Beyond T2 with three-electron density matrices: acrylonitrile (H₂CCHCN) with C1–C2 at 1.9 Å, (6e, 6o)

The model geometry is planar Cs, with these bond lengths in Å: C1–C2 1.33; C2–C3 1.41; C3–N 1.15; C1–H1 1.08; C1–H2 1.08; C2–H3 1.09. Angles: C2–C3–N 180°, C3–C2–C1 123°, H3–C2–C1 122°, H1–C1–C2 122°, H2–C1–C2 122°. Dihedral: C3–C2–C1–H1 0°. From there C1–C2 is set to 1.9 Å, the pieces moving rigidly. H is the Coulomb Hamiltonian of 6 electrons in the 6 natural orbitals of a ¹A′ CASSCF/cc-pVDZ solution, with 11 inner orbitals (10 a′, 1 a″) kept full. This finite model is defined by its integrals in double precision, and its lower bounds say nothing about the continuum.

Orbitals (Cs labels; main atomic weights):
1 (a′): σ(C2–H3); H3 1s 42%, C2 2p 36%
2 (a′): σ(C1–C2); C2 2p 38%, C1 2p 37%
3 (a″): π(C1–C2); C2 2p 48%, C1 2p 46%
4 (a″): π*(C1–C2); C1 2p 53%, C2 2p 43%
5 (a′): σ*(C1–C2); C1 2p 34%, C2 2p 28%, C2 2s 18%
6 (a′): σ*(C2–H3); H3 1s 55%, C2 2p 28%

The determinant Φ with occupations |222000⟩ lies at −169.5952 hartree. E is H's lowest singlet eigenvalue, in millihartree (mEh) from there, and −E will be called the correlation energy. How much of the gap that the two-electron conditions leave do the four three-electron conditions close, and which of them matter?

Energy bounds are rounded outwards (lower ones down, upper ones up). The gaps and percentages that follow come from the printed numbers, except the last sentence's shares, which are rounded to add up to 100%.

⟨H⟩ is linear in the one- and two-electron density matrices (the moments), so its minimum under conditions that every state obeys is a lower bound, here certified in interval arithmetic. The minimizing moments are called the optimum. With annihilators a, occupations n = a†a and their total N, ⟨B†B⟩ ≥ 0 for any linear combination B of monomials aa (D), a†a† (Q) or a†a (G). For aaa (T1) or a†aa (T2), the three-electron terms cancel in ⟨B†B + BB†⟩ ≥ 0. The moments are spin-invariant, and obey the sum rules ⟨X(N − 6)⟩ = ⟨XS_z⟩ = 0 for X = 1 or a†a.

Full CI (95 ¹A′ functions) gives a state Ψ with the leading weights |222000⟩ 0.812, |220200⟩ 0.124, |211110⟩ 0.028, |202020⟩ 0.016, |200220⟩ 0.0064, |022002⟩ 0.0059. Ψ proves E ≤ −139.2177 and is numerically exact, so a lower bound's gap to that is its own slack. With two-electron moments alone:
conditions | E ≥ | gap | gap over −E | seconds
DQG | −148.55 | 9.3323 | 6.7% | 0.08
DQG+T1 | −141.64 | 2.4223 | 1.7% | 0.1
DQG+T1+T2 | −139.911 | 0.6933 | 0.50% | 0.6

T1 and T2 each ask only that a sum of two squares be positive. With three-electron moments as further unknowns, each square can be held positive alone: ⟨B†B⟩ ≥ 0 for B of type aaa (D3) and a†a†a† (Q3), which add up to T1, and a†aa (E3) and a†a†a (F3), which add up to T2. The sum rules, now also with X = a†a†aa, tie the 20 electron triples to the 15 pairs. The unknowns grow from 204 to 1,579, and the new conditions are matrices of these sizes, by spatial symmetry.
operators | a′ | a″
D3, Q3, spin 1/2 | 36 | 34
D3, Q3, spin 3/2 | 8 | 12
E3, F3, spin 1/2 | 112 | 104
E3, F3, spin 3/2 | 44 | 46

Each line below adds some of them to DQG+T1+T2. An eigenvalue is the least value of a condition's mean square over B with coefficients of norm 1, and the last column has those below −10⁻⁵ of the conditions left out, at the optimum found. That optimum is uncertified. Its three-electron moments do not enter ⟨H⟩ and need not be unique, so one violated inequality can sometimes be mended at no cost, even where the whole condition cannot.
added | E ≥ | gap over −E | share of the DQG+T1+T2 gap closed | seconds | eigenvalues
D3 and Q3 | −139.911 | 0.50% | 0% | 3.9 | E3 −0.0045, F3 −0.0047
E3 | −139.2699 | 0.037% | 92% | 4.5 | D3 −0.00002, Q3 −0.00022, F3 −0.00032
F3 | −139.2657 | 0.034% | 93% | 5.0 | D3 −0.00038, Q3 −0.00002, E3 −0.00042
E3 and F3 | −139.2322 | 0.010% | 98% | 5.7 | –
all four | −139.2318 | 0.010% | 98% | 6.0 | –

With D3 and Q3, the optimum violates F3, for example on orbitals 2 [σ(C1–C2)], 3 [π(C1–C2)] and 5 [σ*(C1–C2)]. Take B₁ = a†₃↑a†₅↑a₂↓ and B₂ = a†₂↑a†₃↑a₅↓.
rounded mean of | Ψ | optimum
B₁†B₁ = n₂↓(1−n₃↑)(1−n₅↑) = n₂↓ − n₂↓n₃↑ − n₂↓n₅↑ + n₂↓n₃↑n₅↑ | 0.12629 | 0.12539
B₂†B₂ = (1−n₂↑)(1−n₃↑)n₅↓ | 0.00649 | 0.00451
B₁†B₂ = (1−n₃↑)a†₂↑a†₂↓a₅↓a₅↑ | −0.02854 | −0.02448
In the last column the cross term's size exceeds the Cauchy–Schwarz limit √(0.12539×0.00451) = 0.02378. For B = B₁ + 5B₂, ⟨B†B⟩ = 0.12539 + 25×0.00451 − 10×0.02448 = −0.00666, against 0.00314 in Ψ. T2 lets this pass, because the optimum's ⟨BB†⟩ is about 19, which makes up for it. Imposing this 2×2 block alone gains next to nothing.

The optima can be compared with Ψ. In this selection, n with no arrow counts both spins, and S is an orbital's spin.
rounded mean of | Ψ | all four | DQG+T1+T2 | DQG
n₁ | 1.980 | 1.980 | 1.980 | 1.976
n₂ | 1.923 | 1.923 | 1.921 | 1.918
n₃ | 1.703 | 1.703 | 1.706 | 1.696
n₄ | 0.296 | 0.296 | 0.293 | 0.301
n₅ | 0.078 | 0.078 | 0.081 | 0.086
n₆ | 0.019 | 0.019 | 0.020 | 0.023
a†₄↑a†₄↓a₃↓a₃↑ | −0.331 | −0.331 | −0.329 | −0.339
a†₅↑a†₅↓a₂↓a₂↑ | −0.144 | −0.144 | −0.147 | −0.160
a†₆↑a†₆↓a₁↓a₁↑ | −0.085 | −0.085 | −0.085 | −0.094
S₄·S₅ | −0.020 | −0.020 | −0.020 | −0.018
S₂·S₃ | −0.020 | −0.020 | −0.020 | −0.018

So −139.2318 ≤ E ≤ −139.2177. The three-electron conditions divide the gap by about 0.6933/0.0141 = 49, for 10 times the run time. What is left is the sum of the certificate's squares in Ψ. In the one found, before rounding, F3 holds 54%, E3 holds 41%, Q3 holds 4% and the others 1%.